Low levels of a Coulomb-plus-logarithmic potential for bottomonium, bounded by tangent power laws

In the continuum in three dimensions, H = −0.2∇² + V(r), in GeV and GeV⁻¹, for two quarks of mass 5, with V(r) = −0.1/r + 0.6 ln r. A level (n,ℓ) has n radial nodes and angular momentum ℓ. Bound (0,0), (0,1), (1,0), (0,2), (0,3), (1,2), (0,4), (2,1) and (1,3), with errors relative to each level's kinetic energy.

Bounds are rounded outwards (lower ones down, upper ones up). Errors and gaps come from the printed numbers.

Here V′ = 0.1/r² + 0.6/r is positive, and V″ = −0.2(1 + 3r)/r³. If V is a convex function of h(r), each tangent c + a h lies below V and bounds every level from below, by min–max. Concavity gives upper bounds. Any contact radius t is valid. The tables round the best t, and give the tangent's a and c, the level in the potential a h, and the bound that results. Errors are measured from the middle of the node count's intervals, in the last table.

For h = −1/r, rV″ + 2V′ = 0.6/r is positive, so V is convex in h. Then a = 0.1 + 0.6t and c = 0.6(1 + ln(t)). The Coulomb levels give E ≥ c − 1.25a²/N², with N = n + ℓ + 1. This is best where t³V′ = 0.1t + 0.6t² equals 0.4N².
level | N | t | a | c | level of a h | lower | error
(0,0) | 1 | 0.74 | 0.5440 | 0.4193 | −0.3699 | 0.049 | 33%
(0,1) | 2 | 1.55 | 1.030 | 0.8630 | −0.3315 | 0.531 | 19%
(1,0) | 2 | 1.55 | 1.030 | 0.8630 | −0.3315 | 0.531 | 56%
(0,2) | 3 | 2.4 | 1.540 | 1.1253 | −0.3294 | 0.795 | 13%
(0,3) | 4 | 3.2 | 2.020 | 1.2979 | −0.3188 | 0.979 | 9.8%
(1,2) | 4 | 3.2 | 2.020 | 1.2979 | −0.3188 | 0.979 | 30%
(0,4) | 5 | 4 | 2.500 | 1.4318 | −0.3125 | 1.119 | 8.0%
(2,1) | 4 | 3.2 | 2.020 | 1.2979 | −0.3188 | 0.979 | 49%
(1,3) | 5 | 4 | 2.500 | 1.4318 | −0.3125 | 1.119 | 24%

For h = r², rV″ − V′ = −0.3/r² − 1.2/r is negative, so V is concave in h. Then a = 0.05(1 + 6t)/t³ and c = 0.15(−1/t − 2 + 4 ln(t)). The oscillator gives E ≤ c + M√(0.2a), with M = 4n + 2ℓ + 3. This is best where t³V′ = 0.1t + 0.6t² equals 0.1M².
level | M | t | a | c | level of a h | upper | error
(0,0) | 3 | 1.14 | 0.2646 | −0.3530 | 0.6901 | 0.338 | 46%
(0,1) | 5 | 1.96 | 0.08473 | 0.0272 | 0.6509 | 0.679 | 26%
(1,0) | 7 | 2.8 | 0.04054 | 0.2642 | 0.6303 | 0.895 | 54%
(0,2) | 7 | 2.8 | 0.04054 | 0.2642 | 0.6303 | 0.895 | 18%
(0,3) | 9 | 3.6 | 0.02422 | 0.4269 | 0.6264 | 1.054 | 14%
(1,2) | 11 | 4.4 | 0.016083 | 0.5549 | 0.6239 | 1.179 | 34%
(0,4) | 11 | 4.4 | 0.016083 | 0.5549 | 0.6239 | 1.179 | 11%
(2,1) | 13 | 5.2 | 0.01145 | 0.6603 | 0.6221 | 1.283 | 47%
(1,3) | 13 | 5.2 | 0.01145 | 0.6603 | 0.6221 | 1.283 | 29%

For h = ln r, rV″ + V′ = −0.1/r² is negative, so V is concave in h. Then a = 0.1/t + 0.6 and c = −0.1(1 + ln(t))/t. By scaling, E ≤ c + a[ε − ½ ln(5a)], where ε is a node-count bound for −∇² + ln r.
level | ε | t | a | c | level of a h | upper | error
(0,0) | 1.0444 | 0.92 | 0.7087 | −0.0996 | 0.2919 | 0.193 | 6.0%
(0,1) | 1.6412 | 1.73 | 0.65780 | −0.08949 | 0.68800 | 0.5986 | 1.7%
(1,0) | 1.8475 | 2.1 | 0.6476 | −0.0829 | 0.8160 | 0.734 | 5.4%
(0,2) | 2.0134 | 2.5 | 0.64000 | −0.07665 | 0.91637 | 0.8398 | 0.79%
(0,3) | 2.2842 | 3.4 | 0.629412 | −0.06541 | 1.07690 | 1.0115 | 0.44%
(1,2) | 2.3875 | 3.7 | 0.627027 | −0.06239 | 1.13878 | 1.0764 | 1.3%
(0,4) | 2.4972 | 4.2 | 0.6238095 | −0.057978 | 1.202977 | 1.14500 | 0.30%
(2,1) | 2.491 | 4.1 | 0.624390244 | −0.05880 | 1.19994 | 1.1412 | 2.2%
(1,3) | 2.5798 | 4.5 | 0.622222 | −0.05565 | 1.25210 | 1.1965 | 0.84%

A validated node count gives the true levels. They are shown with the gap between the best bounds above, the uncertified kinetic energy and mean radius, and the local power 1 + rV″/V′ there:
level | E between | envelope gap | ⟨T⟩ | ⟨r⟩ | power
(0,0) | 0.1708 and 0.1709 | 39% | 0.367 | 1.03 | −0.14
(0,1) | 0.59308 and 0.59309 | 20% | 0.332 | 1.86 | −0.08
(1,0) | 0.7161 and 0.7162 | 61% | 0.332 | 2.44 | −0.06
(0,2) | 0.83725 and 0.83726 | 14% | 0.321 | 2.68 | −0.06
(0,3) | 1.01010 and 1.01011 | 10% | 0.316 | 3.49 | −0.05
(1,2) | 1.07234 and 1.07235 | 31% | 0.315 | 4.10 | −0.04
(0,4) | 1.144079 and 1.144080 | 8.3% | 0.312 | 4.31 | −0.04
(2,1) | 1.13429 and 1.13430 | 51% | 0.316 | 4.71 | −0.03
(1,3) | 1.19388 and 1.19389 | 25% | 0.312 | 4.92 | −0.03

Of the eight steps between these levels in order of energy, the envelopes prove (0,0) < (0,1), (1,0) < (0,2) and (0,2) < (0,3). Convexity in −1/r itself (Baumgartner–Grosse–Martin) puts (1,0) above (0,1), (1,2) above (0,3), (2,1) above (1,2) and (1,3) above (0,4), in fact by 0.12, 0.062, 0.062 and 0.050. Concavity in r² puts (1,0) below (0,2), (1,2) below (0,4) and (2,1) below (1,3), in fact by 0.12, 0.072 and 0.060.